Weighted clusters for the mixed-spin (1, 1/2) Heisenberg model on a partly triangle-decorated hexaboride net, J = (1, 1, 1)

Spins 1 (A sites) and 1/2 (B sites) sit on the infinite hexaboride net with an extra site joined to both ends of each bond of one kind. Its 3D cell has nine sites (A1 to A6, B1 to B3), and A6(1,0,0) is A6 shifted by (1,0,0) cells. Each cell's 21 bonds form three symmetry classes:
class 1, J₁ = 1: A1–A2, A1–A3, A1–A4, A1–A5, A2–A3, A2–A5, A2–A6, A3–A4, A3–A6, A4–A5, A4–A6, A5–A6 (original bonds, making octahedra)
class 2, J₂ = 1: A1–A6(1,0,0), A2–A4(0,0,1), A3–A5(0,1,0) (original bonds, making dimers)
class 3, J₃ = 1: A1–B3(1,0,0), A2–B1, A3–B2, A4–B1(0,0,−1), A5–B2(0,−1,0), A6–B3 (making three-site paths)
H = Σ J Sᵢ·Sⱼ counts each bond once, with ħ = 1. Bound the ground-state energy per site, e.

Bounds are rounded outwards (lower ones down, upper ones up). Unless stated otherwise, gaps and percentages come from the printed numbers.

Let c₁, c₂, c₃ be the means of ⟨S·S⟩ over each class. Then e = (4/3)c₁ + (1/3)c₂ + (2/3)c₃. Adding angular momenta shows c₂ + 2c₃ ≥ −2 on a triangle (B3(1,0,0), A1, A6(1,0,0)) and 3c₁ ≥ −3 on a triangle (A1, A2, A5). Multiplying by 1/3 and 4/9 and summing gives e ≥ −2.0000.

Any state bounds e from above. These repeat a unit along the given cell vectors, perhaps with commuting or disjoint gates on top, so that interval arithmetic can evaluate them on the infinite lattice.
optimized unit | repeated by | e ≤
18 unentangled spins | (1,1,0) (1,0,1) (0,1,1) | −1.0416
18 spins with 42 commuting gates exp(−iθSᶻSᶻ), one a bond, in local axes | (1,1,0) (1,0,1) (0,1,1) | −1.2360
one 10-site and one 8-site cluster | (1,1,0) (1,0,1) (0,1,1) | −1.2313
one 10-site and one 8-site cluster joined by six 3-site gates | (1,1,0) (1,0,1) (0,1,1) | −1.2909

For Anderson's cluster bound, spread one cell's total couplings, 12 for c₁, 3 for c₂ and 6 for c₃, over the matching terms in a cluster, to make an operator W. Averaged over its symmetry copies, ⟨W⟩ = 9e in the ground state, so e ≥ λ/9 for its lowest eigenvalue λ. The weights can be tuned, and other terms added with weights that cancel over equivalent places, since neither changes that average. These are six of 22 clusters tried with tuned weights, each the best trade-off of bound and simplicity in its size range, except VI, picked as a weaker contrast:
I, a triangle with two of its eight neighbours: A1, A6(1,0,0), B3(1,0,0), A3, A5
II, a triangle with three of its eight neighbours: A1, A6(1,0,0), B3(1,0,0), A2, A3, A5
III, A1 with its six neighbours: A1, A6(1,0,0), B3(1,0,0), A2, A3, A4, A5
IV, A1 with its six neighbours and one further site: A1, A6(1,0,0), B3(1,0,0), A2, A3, A4, A5, A6
V, a class-1 bond with its eight neighbours: A1, A2, A3, A5, A4, A6, B1, B3(1,0,0), A4(0,0,1), A6(1,0,0)
VI, A1 with five of its six neighbours and four further sites: A1, A6(1,0,0), A2, A3, A4, A5, B1, B2, B1(0,0,−1), B2(0,−1,0)

The table has certified lower bounds on e, with the number of free weights in brackets. The gap is from a row's best bound to the best trial state's energy, relative to that energy's magnitude, 1.2909.
cluster | sites | bonds by class | equal weights | tuned weights | added pair terms | added four-site terms | gap | seconds
I | 5 | 2+1+2 | −2.4621 | −2.3491 (1) | none free | none free | 82% | <0.1
II | 6 | 5+1+2 | −1.8577 | −1.5329 (3) | −1.5052 (8) | −1.4797 (14) | 15% | 0.2
III | 7 | 8+1+2 | −1.7358 | −1.4474 (2) | −1.4454 (3) | none free | 12% | 0.2
IV | 8 | 12+1+2 | −1.5759 | −1.4474 (3) | −1.4432 (7) | −1.4255 (13) | 10% | 0.8
V | 10 | 12+2+4 | −1.5522 | −1.4238 (5) | −1.4199 (17) | not run | 10% | 5
VI | 10 | 8+1+4 | −2.1164 | −1.9125 (1) | −1.9093 (3) | −1.9067 (11) | 48% | 2
On V, tuned weights close 49% of the gap from −1.5522 and added pair terms 1.5%. The 8 sites of IV beat the 10 of VI by 0.4812.

Number the sites of V from 1 to 10. Each row's terms share its weight evenly.
for | terms | equal weight | mean in a ground state of that W | tuned weight
c₁ | 1–2 | 1 | −0.423 | 2.41
c₁ | 1–3, 1–4, 2–3, 2–4 | 4 | −0.714 | 6.28
c₁ | 1–5, 2–6 | 2 | −0.368 | 2.18
c₁ | 3–5, 3–6, 4–5, 4–6 | 4 | −0.971 | 1.25
c₁ | 5–6 | 1 | −0.329 | −0.12
c₂ | 1–10, 2–9 | 3 | −1.218 | 3
c₃ | 1–8, 2–7 | 3 | 0.305 | 3.59
c₃ | 7–9, 8–10 | 3 | −1.000 | 2.41
Equal weights let c₃ be −1.000 on 7–9 but 0.305 on the equivalent 1–8. Tuning gives these two terms the weights 1.2 and 1.8, and both means become −0.282 in a mixture of the tuned W's lowest states. For total Sᶻ = 0, 1, 2, 3, 4, W's lowest levels are −12.8144, −12.8144, −12.8144, −12.7102, −12.5371, and no other sector goes below the least of them. With these rounded weights, interval Cholesky factorization proves W ≥ −12.8144, so e ≥ −1.4239. The table's −1.4238 comes from a separate certificate, with the weights tuned to seven decimals.

That optimum still tells apart operators that the lattice makes equivalent. Added terms equalize the sets (a) and (b) in turn, each the best of up to four tried, using three of the twelve further free weights.
set | added terms | mean just before its turn | weight
(a) | S·S on 1–6, 2–5 | 0.964 | −0.7
(a) | S·S on 3–4 | 1.000 | 0.7
(b) | (S·S)² on 1–9, 2–10 | 1.113 | 0.1
(b) | (S·S)² on 3–9, 3–10, 4–9, 4–10 | 1.180 | 0.1
(b) | (S·S)² on 5–10, 6–9 | 1.090 | −0.2
The eight earlier weights are now 2.5, 6.55, 2.13, 1.04, −0.22, 3, 3.6, 2.4. With this rounding, W ≥ −12.7927, so e ≥ −1.4215, a gain of 0.0024. With unrounded weights, the two steps bring 74% and 26% of the gain. The table's −1.4199 comes from a separate certificate, with all 17 free weights tuned to seven decimals.

The best lower bound is the table's entry for V with added pair terms, whose certificate isn't printed. So −1.4199 ≤ e ≤ −1.2909, which is 0.2493 to 0.3783 below the unentangled state's −1.0416. Diagonalizing 9 sites with periods (1,0,0) (0,1,0) (0,0,1) gives an uncertified −1.0359, which the upper bound rules out for the infinite lattice.
uncertified mean | optimum of cluster V | best trial state | difference × coefficient in e
c₁ | −0.6634 | −0.6145 | 0.0652
c₂ | −1.0268 | −0.9005 | 0.0421
c₃ | −0.2895 | −0.2573 | 0.0215
The last column adds up to 0.1288, which differs from cluster V's gap of 0.1290 owing to rounding.

Retuning cluster IV, without added terms, at other values of J₂ gives these bounds, beside its uncertified means:
J₂ | e ≥ | c₁ | c₂ | c₃
0.25 | −1.3452 | −0.70 | 0.85 | −0.72
0.5 | −1.3298 | −0.70 | −0.13 | −0.57
0.75 | −1.3690 | −0.69 | −0.74 | −0.40
1.25 | −1.5483 | −0.65 | −1.30 | −0.21
1.5 | −1.6626 | −0.63 | −1.43 | −0.16
2 | −1.9157 | −0.59 | −1.59 | −0.10
Used as a trial state at another J₂, the original ground state has energy e + ((1/3)c₂)(J₂ − 1), which can't be below that row's bound. Since e ≤ −1.2909, J₂ = 2 gives c₂ ≥ (−1.9157 + 1.2909)/(1/3) ≥ −1.875 and J₂ = 0.25 gives c₂ ≤ (−1.3452 + 1.2909)/(−0.25) ≤ 0.218.